Effective mass along ∇x from the ground state's density, in an orthorhombic lattice with space group Pccn

In the infinite continuum, H = −∇² + (∇²√ρ)/√ρ has ground state √ρ, where

ρ = 1 + 0.25 C₁ − 0.6 C₂ − 0.7 C₃
C₁ = sin x sin y
C₂ = cos x cos y cos z
C₃ = sin 2x cos y sin z

The coordinates are the phases of the reciprocal basis vectors, in which ∇² = ∂x² + 1.5∂y² + 2∂z². For small k along ∇x the lowest band is φ|k|². Bound φ = m/m*, which is also a mean-field condensate's superfluid fraction at this density.

Bounds are rounded outwards (lower ones down, upper ones up). Percentages come from the printed numbers.

For periodic u, the state √ρ exp(iκ(x + u)) has energy κ²J, where J = ⟨ρ|∇(x + u)|²⟩ is a mean over the cell. The best u is exact to order κ², so φ = min J. Subdividing the cell proves 0.15 ≤ ρ ≤ 1.85, so φ ≥ 0.15. By Cauchy–Schwarz, any conserved current also gives a lower bound. A uniform one gives φ ≥ 1/⟨1/ρ⟩ ≥ 0.83, and straight streamlines (Leggett) the mean of each line's harmonic mean, φ ≥ 0.85. At fixed x, ρ averages to 1, so no u(x) improves on φ ≤ 1.

Any u has a residual r = ∇·ρ∇(x + u), and correcting it would lower J by exactly ⟨r (−∇·ρ∇)⁻¹ r⟩. Replacing ρ there by its extremes puts the minimum between J − R/0.15 and J − R/1.85, where R = ⟨r (−∇²)⁻¹ r⟩. These 19 waves are needed, with −∇²f = tf:

wave | t | mean square
f₁ = cos x sin y | 2.5 | 1/4
f₂ = sin x cos y cos z | 4.5 | 1/8
f₃ = cos 2x cos y sin z | 7.5 | 1/8
f₄ = sin 2x | 4 | 1/2
f₅ = sin 2y cos z | 8 | 1/4
f₆ = sin x sin 2y sin z | 9 | 1/8
f₇ = cos x sin 2z | 9 | 1/4
f₈ = sin 2x cos 2y | 10 | 1/4
f₉ = cos 2x sin 2y cos z | 12 | 1/8
f₁₀ = sin 2x cos 2z | 12 | 1/4
f₁₁ = cos x cos 2y sin 2z | 15 | 1/8
f₁₂ = sin 4x | 16 | 1/2
f₁₃ = sin 3x sin 2y sin z | 17 | 1/8
f₁₄ = cos 3x sin 2z | 17 | 1/4
f₁₅ = sin 2x cos 2y cos 2z | 18 | 1/8
f₁₆ = sin 4x cos 2y | 22 | 1/4
f₁₇ = cos 3x cos 2y sin 2z | 23 | 1/8
f₁₈ = sin 4x cos 2z | 24 | 1/4
f₁₉ = sin 4x cos 2y cos 2z | 30 | 1/8

∇x·∇C₁ = f₁, ∇x·∇C₂ = −f₂ and ∇x·∇C₃ = 2 f₃. So u = 0 has r = 0.25 f₁ + 0.6 f₂ − 1.4 f₃ and R = 0.25²×(1/4)/2.5 + 0.6²×(1/8)/4.5 + 1.4²×(1/8)/7.5 ≈ 0.04892, giving 0.673 ≤ φ ≤ 0.974, which gains nothing from below. Next vary u in f₁, f₂ and f₃.

−∇·(C₁∇f₁) = (1/2) f₄ − (5/4) f₈
−∇·(C₂∇f₁) = (3/4) f₅ + (5/4) f₉
−∇·(C₃∇f₁) = (1/2) f₆ + (3/2) f₁₃
−∇·(C₁∇f₂) = (5/4) f₅ − (7/4) f₉
−∇·(C₂∇f₂) = (1/4) f₄ + (5/8) f₈ + (3/4) f₁₀ + (9/8) f₁₅
−∇·(C₃∇f₂) = (3/8) f₇ + (3/4) f₁₁ − (7/8) f₁₄ − (5/4) f₁₇
−∇·(C₁∇f₃) = −(7/4) f₆ + (11/4) f₁₃
−∇·(C₂∇f₃) = (3/4) f₇ + (9/8) f₁₁ + (5/4) f₁₄ + (13/8) f₁₇
−∇·(C₃∇f₃) = f₁₂ + (11/8) f₁₆ − (3/2) f₁₈ − (15/8) f₁₉

With coefficients c₁, c₂ and c₃, J = 1 − 0.125 c₁ − 0.15 c₂ + 0.35 c₃ + 0.625 c₁² + 0.5625 c₂² + 0.9375 c₃². Near its minimum, u = 0.1 f₁ + 0.13 f₂ − 0.19 f₃ has J ≈ 0.9511 and
r = 0.015 f₂ + 0.025 f₃ + 0.007 f₄ + 0.004375 f₅ − 0.048125 f₆ − 0.051375 f₇ + 0.08 f₈ + 0.131875 f₉ + 0.0585 f₁₀ − 0.06 f₁₁ − 0.133 f₁₂ + 0.235625 f₁₃ − 0.222125 f₁₄ + 0.08775 f₁₅ − 0.182875 f₁₆ − 0.299 f₁₇ + 0.1995 f₁₈ + 0.249375 f₁₉.
Then R ≈ 0.00385 (its largest parts being 19% from f₁₄, 14% from f₁₂ and 13% from f₁₇), so 0.925 ≤ φ ≤ 0.950. The best u has the symmetry of ∇x·∇ρ, and all such waves up to a cutoff give:

symmetrized waves in u | J ≤ | φ ≥ | φ ≤ | width/(1 − φ) | time
5 with t ≤ 7.5 | 0.952 | 0.925 | 0.950 | 46% | 0.9 ms
11 with t ≤ 10.5 | 0.951 | 0.927 | 0.949 | 41% | 0.7 ms
27 with t ≤ 19.5 | 0.949 | 0.936 | 0.948 | 22% | 9 ms
60 with t ≤ 34.5 | 0.9468 | 0.9441 | 0.9466 | 4.6% | 2 ms
132 with t ≤ 57 | 0.94630 | 0.94583 | 0.94626 | 0.80% | 11 ms
292 with t ≤ 98 | 0.946208 | 0.946121 | 0.946201 | 0.15% | 36 ms
476 with t ≤ 135.5 | 0.946192 | 0.946171 | 0.946190 | 0.035% | 0.1 s

So 1.056870 ≤ m*/m ≤ 1.056892. Second order in ρ − 1 gives 1 − 0.04892, which is provably too high, by about 9.1% of 1 − φ. Along ∇y, φ lies in [0.9606, 0.9607], so that direction is lighter. Along ∇z, φ lies in [0.9595, 0.9596], so that direction is lighter.

Changing the modulation gives:

ρ | second order | certified φ
1 + 0.125 C₁ − 0.3 C₂ − 0.35 C₃ | 0.9878 | [0.9875, 0.9876]
1 − 0.6 C₂ − 0.7 C₃ | 0.9573 | [0.9533, 0.9534]
1 + 0.25 C₁ − 0.7 C₃ | 0.9611 | [0.9586, 0.9587]
1 + 0.25 C₁ − 0.6 C₂ | 0.9838 | [0.9832, 0.9833]